Magnetization steps of spins 3/2 on a ring of 12 with third-neighbour bonds

All 12 sites have spin s = 3/2. H = Σ J Sᵢ·Sⱼ over 24 bonds:
J = 1 on the path 1–2–…–12, 1–4, 1–10, 1–12, 2–5, 2–11, 3–6, 3–12, 4–7, 5–8, 6–9, 7–10, 8–11, 9–12
Bound the lowest energy E(S) of each total spin. With M the total Sᶻ, which M are provably the ground state's in H − hM?

Bounds on E(S) are rounded outwards (lower ones down, upper ones up). Gaps, steps and percentages come from the printed numbers.

The polarized state has E(18) = 24×2.25 = 54. A magnon Σ uᵢS⁻ᵢ lowers this by ε if εuᵢ = Σⱼ J sⱼ(uᵢ − uⱼ). Here Σⱼ J sⱼ is 6 on every site, which leads to ε(ε − 9/2)²(ε − 6)²(ε − 15/2)²(ε − 12)(ε² − 12ε + 117/4)² = 0. The largest ε is 12. With each spin split into 2s spins 1/2, magnons are bosons whose hard cores and SᶻSᶻ repulsion (J > 0) only raise the energy, so E(18 − k) ≥ 54 − 12k, and ε is the saturation field. A mode with this ε has u = 1 on {1,3,5,7,9,11} and −1 on {2,4,6,8,10,12}.

For S = 4, split H − 4M into solvable pieces and their symmetry images, whose minima add up to a lower bound. S(A) sums the spins on the sites A, and a ⊗ b → c gives the sizes of two spins and of their sum. M′ is a piece's own M:
  (1/3) S(1,3)·S(2,4) − (2/3)M′ is least at 3 ⊗ 3 → 1: (1/3)×(−11) − (2/3)×1 = −13/3 [12 images]
  (2/3) S(1,7)·S(4,10) − (4/3)M′ is least at 3 ⊗ 3 → 1: (2/3)×(−11) − (4/3)×1 = −26/3; likewise S(2,8)·S(5,11) and S(3,9)·S(6,12)
Bonds in several pieces get their full J: 3×1/3 = 1 on 1–2; 2/3 + 1/3 = 1 on 1–4 (and bonds equivalent by symmetry). The pieces' fields total 4/3 + 4×2/3 = 4 on every site. The sum is −12×13/3 − 3×26/3 = −78, so at M = S, E(S) ≥ −78 + 4S.

A moment bound minimizes ⟨H⟩ requiring only ⟨O†O⟩ ≥ 0 for spin polynomials O of a given degree (at degree 3, scalars and vectors on connected sites), and that S² acts as S(S+1) in the moments used. From degree 2 it also uses two facts about a sector's lowest state: ⟨[H, Sᵢ·Sⱼ×Sₖ]⟩ = 0, and ⟨[O, [H, O]]⟩ ≥ 0 for O = Σ c Sᵢ·Sⱼ. At S = 4 the sizes are 6 (<0.1 s), 126 (0.2 s) and 1125 (4 s) moments. Certified bounds on E(S), with the pieces retuned for each S:
S | multiplets | magnons ≥ | pieces ≥ | degree 1 ≥ | degree 2 ≥ | degree 3 ≥ | trial ≤
17 | 11 | 42.000 | 42.000 | 11.999 | 41.841 | 41.999 | 42.000
16 | 66 | 30.000 | 30.000 | 0.666 | 30.365 | 30.613 | 30.622
15 | 286 | 18.000 | 18.000 | −10.001 | 19.554 | 19.860 | 19.878
14 | 989 | 6.000 | 8.000 | −20.001 | 9.410 | 9.752 | 9.778
13 | 2871 | −6.000 | −2.000 | −29.334 | −0.063 | 0.295 | 0.327
12 | 7216 | −18.000 | −12.000 | −38.001 | −8.863 | −8.505 | −8.468
11 | 16,016 | −30.000 | −20.000 | −46.001 | −16.989 | −16.644 | −16.604
10 | 31,812 | −42.000 | −28.000 | −53.334 | −24.441 | −24.118 | −24.076
9 | 57,068 | −54.000 | −36.000 | −60.001 | −31.216 | −30.924 | −30.881
8 | 93,016 | −66.000 | −42.000 | −66.001 | −37.316 | −37.059 | −37.016
7 | 138,216 | −78.000 | −48.000 | −71.334 | −42.738 | −42.519 | −42.477
6 | 187,396 | −90.000 | −54.000 | −76.001 | −47.485 | −47.302 | −47.263
5 | 231,308 | −102.000 | −58.000 | −80.001 | −51.554 | −51.405 | −51.370
4 | 258,192 | −114.000 | −62.000 | −83.334 | −54.946 | −54.827 | −54.796
3 | 256,816 | −126.000 | −63.000 | −86.001 | −57.660 | −57.565 | −57.539
2 | 220,286 | −138.000 | −63.000 | −88.001 | −59.696 | −59.618 | −59.598
1 | 149,226 | −150.000 | −63.000 | −89.334 | −61.053 | −60.985 | −60.971
0 | 52,844 | −162.000 | −63.000 | −90.001 | −61.729 | −61.664 | −61.658

Relative to the spectrum's width, about 54 + 61.658 = 115.658, the worst gaps to the trial energies are 87% for magnons (at S = 0), 6.2% for pieces (at S = 4), 26% for degree 1 (at S = 17), 0.34% for degree 2 (at S = 12) and 0.037% for degree 3 (at S = 8).

M = S is lowest wherever its trial energy − hS is below the lower bound − hS′ of every other spin S′. That proves these steps below saturation:
  M = 0 between h = 0 and −60.985 + 61.658 = 0.673
  M = 1 between h = −60.971 + 61.664 = 0.693 and −59.618 + 60.971 = 1.353
  M = 2 between h = −59.598 + 60.985 = 1.387 and −57.565 + 59.598 = 2.033
  M = 3 between h = −57.539 + 59.618 = 2.079 and −54.827 + 57.539 = 2.712
  M = 4 between h = −54.796 + 57.565 = 2.769 and −51.405 + 54.796 = 3.391
  M = 5 between h = −51.37 + 54.827 = 3.457 and −47.302 + 51.37 = 4.068
  M = 6 between h = −47.263 + 51.405 = 4.142 and −42.519 + 47.263 = 4.744
  M = 7 between h = −42.477 + 47.302 = 4.825 and −37.059 + 42.477 = 5.418
  M = 8 between h = −37.016 + 42.519 = 5.503 and −30.924 + 37.016 = 6.092
  M = 9 between h = −30.881 + 37.059 = 6.178 and −24.118 + 30.881 = 6.763
  M = 10 between h = −24.076 + 30.924 = 6.848 and −16.644 + 24.076 = 7.432
  M = 11 between h = −16.604 + 24.118 = 7.514 and −8.505 + 16.604 = 8.099
  M = 12 between h = −8.468 + 16.644 = 8.176 and 0.295 + 8.468 = 8.763
  M = 13 between h = 0.327 + 8.505 = 8.832 and 9.752 − 0.327 = 9.425
  M = 14 between h = 9.778 − 0.295 = 9.483 and 19.86 − 9.778 = 10.082
  M = 15 between h = 19.878 − 9.752 = 10.126 and 30.613 − 19.878 = 10.735
  M = 16 between h = 30.622 − 19.86 = 10.762 and 42 − 30.622 = 11.378
  M = 17 between h = 42 − 30.613 = 11.387 and 54 − 42 = 12
The widest of these, at M = 0, spans 5.6% of the saturation field. The graph is bipartite, so Lieb–Mattis gives S = 0 at h = 0 without any numerics.